Spin conditions in density-matrix bounds: BS⁺, (4e, 5o)

The bond length is set to 1.71 Å. H is the Coulomb Hamiltonian of 4 electrons in the 5 natural orbitals of a CASSCF/def2-TZVP solution, averaged equally over ³B₁ and ¹B₁, with 8 inner orbitals (6 a₁, 1 b₁, 1 b₂) kept full. This finite model is defined by its integrals in double precision, and its lower bounds say nothing about the continuum.

Orbitals (C2v labels; main atomic weights):
1 (b₂): π; S 3p 76%, B 2p 22%
2 (a₁): σ on B; B 2s 50%, B 2p 46%
3 (b₁): π; S 3p 86%, B 2p 12%
4 (b₂): π*; B 2p 69%, S 3p 22%
5 (b₁): π*; B 2p 72%, S 3p 12%, non-valence 16%

The determinant Φ with occupations |21100⟩ and unpaired spins up lies at −421.8165 hartree. E is H's lowest triplet eigenvalue, in millihartree (mEh) from there, and −E will be called the correlation energy. How much does each way of imposing the spin tighten the lower bound, and can the bounds order the triplet and the singlet of this H?

Energy bounds are rounded outwards (lower ones down, upper ones up). The gaps and percentages that follow come from the printed numbers, and are rounded up where marked ≤.

⟨H⟩ is linear in the one- and two-electron density matrices (the moments), so its minimum under conditions that every state obeys is a lower bound, here certified in interval arithmetic. The minimizing moments are called the optimum. With annihilators a, occupations n = a†a and their total N, ⟨B†B⟩ ≥ 0 for any linear combination B of monomials aa (D), a†a† (Q) or a†a (G). For aaa (T1) or a†aa (T2), the three-electron terms cancel in ⟨B†B + BB†⟩ ≥ 0. T2′ is ⟨B†B + CC†⟩ ≥ 0, where C is of type a†aa and B adds single annihilators to it.

Full CI (12 ³B₁ functions) gives a state Ψ with the leading weights |21100⟩ 0.9607, |01120⟩ 0.0166, |11011⟩ 0.0116, |11110⟩ 0.0083, |21001⟩ 0.0015, |01021⟩ 0.0006 and occupations 1.944, 1.000, 0.987, 0.054, 0.015. Ψ proves E ≤ −24.340 and is numerically exact, so a lower bound's gap to that is its own slack. The lowest singlet (¹B₁, led by |21100⟩ 0.954, |01120⟩ 0.019) is at most −15.862 and the lowest quintet (⁵B₁, led by |11110⟩ 0.991, |11011⟩ 0.0087) is at most 147.3.

With only ⟨X(N − 4)⟩ = 0, for X = 1 or a†a, every spin is admitted. ⟨X(S_z − 1)⟩ = 0 admits every S ≥ 1. ⟨S²⟩ = 2 on spin-averaged moments admits mixtures, such as 2/3 singlet and 1/3 quintet (2/3×0 + 1/3×6 = 2). Those trial states give 2/3×(−15.862) + 1/3×147.3 ≈ 38.5, which is above E, so this mixture does no harm. One can also fix ⟨S²⟩ together with any S_z of the triplet. In the top component, S_z = 1, which is Ψ's and has 3 ↑ and 1 ↓ electrons, ⟨S₋S₊⟩ = 2 − 1×2 = 0, so ⟨XS₊⟩ = 0 as well.

Lower bounds on E, with gaps over the correlation energy:
imposed | moments | DQG | DQG+T1 | DQG+T1+T2′ | seconds | ⟨S²⟩ at DQG
no spin | 70 | −34.72 (43%) | −32.46 (33%) | −24.735 (1.6%) | 0.06/0.08/0.2 | 2.00
S², averaged | 70 | −34.72 (43%) | −30.38 (25%) | −24.718 (1.6%) | 0.05/0.08/0.3 | 2.00
S_z = 1 alone | 153 | −24.558 (0.90%) | −24.385 (0.18%) | −24.341 (≤ 0.0042%) | 0.1/0.2/0.5 | 2.00
S², S_z = 0 | 153 | −34.06 (40%) | −29.19 (20%) | −24.562 (0.91%) | 0.1/0.3/0.7 | 2.00
S², S_z = 1, S₊ | 153 | −24.555 (0.88%) | −24.383 (0.18%) | −24.341 (≤ 0.0042%) | 0.1/0.2/0.6 | 2.00

The top component closes 98% of the averaged DQG gap.

Even in the top component, the DQG optimum violates T1, for example on orbitals 1, 3 [π] and 4, 5 [π*]. Take B₁ = a₅↑a₄↓a₄↑, B₂ = a₄↓a₃↑a₁↑ and B₃ = a₅↑a₃↓a₃↑ (braces are anticommutators).
rounded mean of | Ψ | DQG
{B₁†, B₁} = n₄↑n₄↓n₅↑ + (1−n₄↑)(1−n₄↓)(1−n₅↑) = 1 − n₄↑ − n₄↓ − n₅↑ + n₄↑n₄↓ + n₄↑n₅↑ + n₄↓n₅↑ | 0.96135 | 0.96075
{B₂†, B₂} = n₁↑n₃↑n₄↓ + (1−n₁↑)(1−n₃↑)(1−n₄↓) | 0.00510 | 0.00530
{B₃†, B₃} = n₃↑n₃↓n₅↑ + (1−n₃↑)(1−n₃↓)(1−n₅↑) | 0.00092 | 0.00073
{B₁†, B₂} = −[n₄↓ + (1−n₄↓)]a†₄↑a†₅↑a₃↑a₁↑ = −a†₄↑a†₅↑a₃↑a₁↑ | −0.06745 | −0.07101
{B₁†, B₃} = [n₅↑ + (1−n₅↑)]a†₄↑a†₄↓a₃↓a₃↑ = a†₄↑a†₄↓a₃↓a₃↑ | −0.00057 | −0.00062
{B₂†, B₃} = −[n₃↑ + (1−n₃↑)]a†₁↑a†₄↓a₅↑a₃↓ = −a†₁↑a†₄↓a₅↑a₃↓ | 0.00047 | 0.00079
For B = B₁ + 12B₂ − 8B₃, the last column gives ⟨B†B + BB†⟩ = 0.96075 + 144×0.00530 + 64×0.00073 − 24×0.07101 + 16×0.00062 − 192×0.00079 = −0.07533, against 0.05471 in Ψ. Alone, this 3×3 block gives E ≥ −24.545, closing 4.7% of the gap.

There too, the DQG optimum violates T2, for example on orbitals 1, 3 [π] and 4, 5 [π*]. Take B₁ = a†₄↓a₃↑a₁↑, B₂ = a†₄↓a₅↑a₄↑ and B₃ = a†₃↓a₅↑a₃↑.
rounded mean of | Ψ | DQG
{B₁†, B₁} = n₁↑n₃↑(1−n₄↓) + (1−n₁↑)(1−n₃↑)n₄↓ = n₄↓ + n₁↑n₃↑ − n₁↑n₄↓ − n₃↑n₄↓ | 0.96706 | 0.96650
{B₂†, B₂} = n₄↑(1−n₄↓)n₅↑ + (1−n₄↑)n₄↓(1−n₅↑) | 0.00517 | 0.00542
{B₃†, B₃} = n₃↑(1−n₃↓)n₅↑ + (1−n₃↑)n₃↓(1−n₅↑) | 0.00223 | 0.00234
{B₁†, B₂} = [(1−n₄↓) + n₄↓]a†₁↑a†₃↑a₅↑a₄↑ = a†₁↑a†₃↑a₅↑a₄↑ | 0.06745 | 0.07101
{B₁†, B₃} = −[n₃↑ + (1−n₃↑)]a†₁↑a†₃↓a₅↑a₄↓ = −a†₁↑a†₃↓a₅↑a₄↓ | 0.00113 | 0.00118
{B₂†, B₃} = [n₅↑ + (1−n₅↑)]a†₃↓a†₄↑a₄↓a₃↑ = a†₃↓a†₄↑a₄↓a₃↑ | 0.00094 | 0.00117
For B = B₁ − 12B₂ + 5B₃, the last column gives ⟨B†B + BB†⟩ = 0.96650 + 144×0.00542 + 25×0.00234 − 24×0.07101 + 10×0.00118 − 120×0.00117 = −0.02736, against 0.04699 in Ψ. Alone, this 3×3 block gives E ≥ −24.549, closing 2.8% of the gap.

With averaged moments, the DQG optimum violates T1, for example on orbitals 3 [π] and 5 [π*]. For B = a₅↑a₃↓a₃↑, {B†, B} = n₃↑n₃↓n₅↑ + (1−n₃↑)(1−n₃↓)(1−n₅↑) = 1 − n₃↑ − n₃↓ − n₅↑ + n₃↑n₃↓ + n₃↑n₅↑ + n₃↓n₅↑ has the mean 0.007 in the averaged Ψ, but −0.011 in that optimum.

The singlet is bounded with averaged moments and ⟨S²⟩ = 0. With the top component's bounds and the two trial energies, that encloses its height above the triplet.
conditions | singlet ≥ | at least | at most
DQG | −22.88 | −22.88 − (−24.340) = 1.460 | −15.862 − (−24.555) = 8.693
DQG+T1 | −20.45 | −20.45 − (−24.340) = 3.890 | −15.862 − (−24.383) = 8.521
DQG+T1+T2′ | −15.959 | −15.959 − (−24.340) = 8.381 | −15.862 − (−24.341) = 8.479
DQG proves that the triplet is the lower of the two in these orbitals, and the last rung pins the splitting to a width of 0.098, or 1.2% of the trial energies' difference.